Anisotropic chiral two-photon Rabi model with a Stark term: which of two sectors lies lower

A doublet (σz = ±1, σ₊ = σ₋† = |↑⟩⟨↓|) couples to untruncated oscillators a and b. In units of a's quantum,
H = a†a + b†b + 2.5σz + 0.25σz a†a + 0.1(a²σ₊ + a†²σ₋) + 0.4(b†²σ₊ + b²σ₋).
E₁ is the lowest energy among the states that H connects to |0,0,↓⟩ (no quanta in a, none in b), and E₂ the same for |0,0,↑⟩. Enclose E₂ − E₁.

Bounds are rounded outwards (lower ones down, upper ones up), and pivots are rounded down. Gaps come from the printed numbers.

First sector. a²σ₊ annihilates |0,0,↓⟩, and b†²σ₊ and a†²σ₋ alternately generate |0,0,↓⟩, |0,2,↑⟩, |2,2,↓⟩, |2,4,↑⟩, |4,4,↓⟩, …. In this chain d(n) = ⟨n|H|n⟩ and β(n) = ⟨n−1|H|n⟩², counting sites from 0.
|2j,2j,↓⟩: d(2j) = 2j + 2j − 2.5 − 0.25(2j) = 3.5j − 2.5, β(2j) = 0.01(2j)(2j−1).
|2j,2j+2,↑⟩: d(2j+1) = 2j + (2j+2) + 2.5 + 0.25(2j) = 4.5j + 4.5, β(2j+1) = 0.16(2j+2)(2j+1).
Thus d = −2.5, 4.5, 1, 9, 4.5, 13.5, 8, 18, … and β = 0, 0.32, 0.02, 1.92, 0.12, 4.8, 0.3, 8.96, ….

Second sector. b²σ₋ annihilates |0,0,↑⟩, and a†²σ₋ and b†²σ₊ alternately generate |0,0,↑⟩, |2,0,↓⟩, |2,2,↑⟩, |4,2,↓⟩, |4,4,↑⟩, ….
|2j,2j,↑⟩: d(2j) = 2j + 2j + 2.5 + 0.25(2j) = 4.5j + 2.5, β(2j) = 0.16(2j)(2j−1).
|2j+2,2j,↓⟩: d(2j+1) = (2j+2) + 2j − 2.5 − 0.25(2j+2) = 3.5j − 1, β(2j+1) = 0.01(2j+2)(2j+1).
Thus d = 2.5, −1, 7, 2.5, 11.5, 6, 16, 9.5, … and β = 0, 0.02, 0.32, 0.12, 1.92, 0.3, 4.8, 0.56, ….

In the first sector, ψ = (50, −4) has Σψ² = 2516 and Σdψ² = −6250 + 72 = −6178, and the links subtract 2(200√0.32) ≥ 226.2, so ⟨H⟩ ≤ (−6178 − 226.2)/2516 ≤ −2.545. For any weight q > 0, a link can lower the energy by at most qψ(n)² + (β/q)ψ(n−1)², by a completed square. So H ≥ diag R, with R(n) = d(n) − q(n) − β(n+1)/q(n+1) and q(0) = 0. In the second sector, q(2j) = 2(2j) and q(2j+1) = 0.8(2j+2) give
R(2j) = 4.5j + 2.5 − 2(2j) − 0.0125(2j+1) = 0.475j + 2.4875,
R(2j+1) = 3.5j − 1 − 0.8(2j+2) − 0.08(2j+1) = 1.74j − 2.68.
Beyond site 3, R(n) ≥ R(5) = 0.8 ≥ x = −1.046, so there the pivots of H − x, eliminated inwards by p(n) = d(n) − x − β(n+1)/p(n+1), are at least q(n). From q(4) = 8, rounding down:
p(3): 3.546 − 1.92/8 → 3.306
p(2): 8.046 − 0.12/3.306 → 8.009
p(1): 0.046 − 0.32/8.009 → 0.006
p(0): 3.546 − 0.02/0.006 → 0.212
All are positive, so E₂ ≥ −1.046 > −2.545 ≥ E₁.

Conversely, for E₂, ψ = (2, −50, 4) has Σψ² = 2520 and Σdψ² = 10 − 2500 + 112 = −2378, and the links subtract 2(100√0.02 + 200√0.32) ≥ 254.5, so ⟨H⟩ ≤ (−2378 − 254.5)/2520 ≤ −1.044. For E₁, q(2j) = 1.6(2j) and q(2j+1) = 1.6(2j+2) give
R(2j) = 3.5j − 2.5 − 1.6(2j) − 0.1(2j+1) = 0.1j − 2.6,
R(2j+1) = 4.5j + 4.5 − 1.6(2j+2) − 0.00625(2j+1) = 1.2875j + 1.29375.
Beyond site 3, R(n) ≥ R(4) = −2.4 ≥ x = −2.547, and from q(4) = 6.4:
p(3): 11.547 − 0.12/6.4 → 11.528
p(2): 3.547 − 1.92/11.528 → 3.38
p(1): 7.047 − 0.02/3.38 → 7.041
p(0): 0.047 − 0.32/7.041 → 0.001
Hence 1.499 ≤ E₂ − E₁ ≤ −1.044 + 2.547 = 1.503.

With more digits, and the two gaps' sum relative to the splitting of about 1.50:
last site kept | E₁ | E₂ | both gaps/splitting | decided | time
1 | [−2.545460, −2.545419] | [−1.086, −1.005] | 0.054 | yes | 5 ms
2 | [−2.5454591, −2.5454557] | [−1.04561, −1.04541] | 1.4e-4 | yes | 6 ms
3 | [−2.5454575260, −2.5454575228] | [−1.045595, −1.045582] | 8.7e-6 | yes | 7 ms
So 1.499862 ≤ E₂ − E₁ ≤ 1.499876 from the last row, against 1.5 without the coupling. The last row's upper states have ⟨a†a⟩ ≈ 2.28e-5, ⟨b†b⟩ ≈ 0.0129 and ⟨σz⟩ ≈ −0.987, against ⟨a†a⟩ ≈ 2.00, ⟨b†b⟩ ≈ 0.0100 and ⟨σz⟩ ≈ −0.987 (uncertified).

With the couplings scaled by λ:
λ | E₂ − E₁
0.25 | [1.4999, 1.5000]
0.5 | [1.4999, 1.5000]
0.75 | [1.4999, 1.5000]
1 | [1.4998, 1.4999]
1.25 | [1.4996, 1.4997]
1.5 | [1.4993, 1.4994]
2 | [1.4977, 1.4978]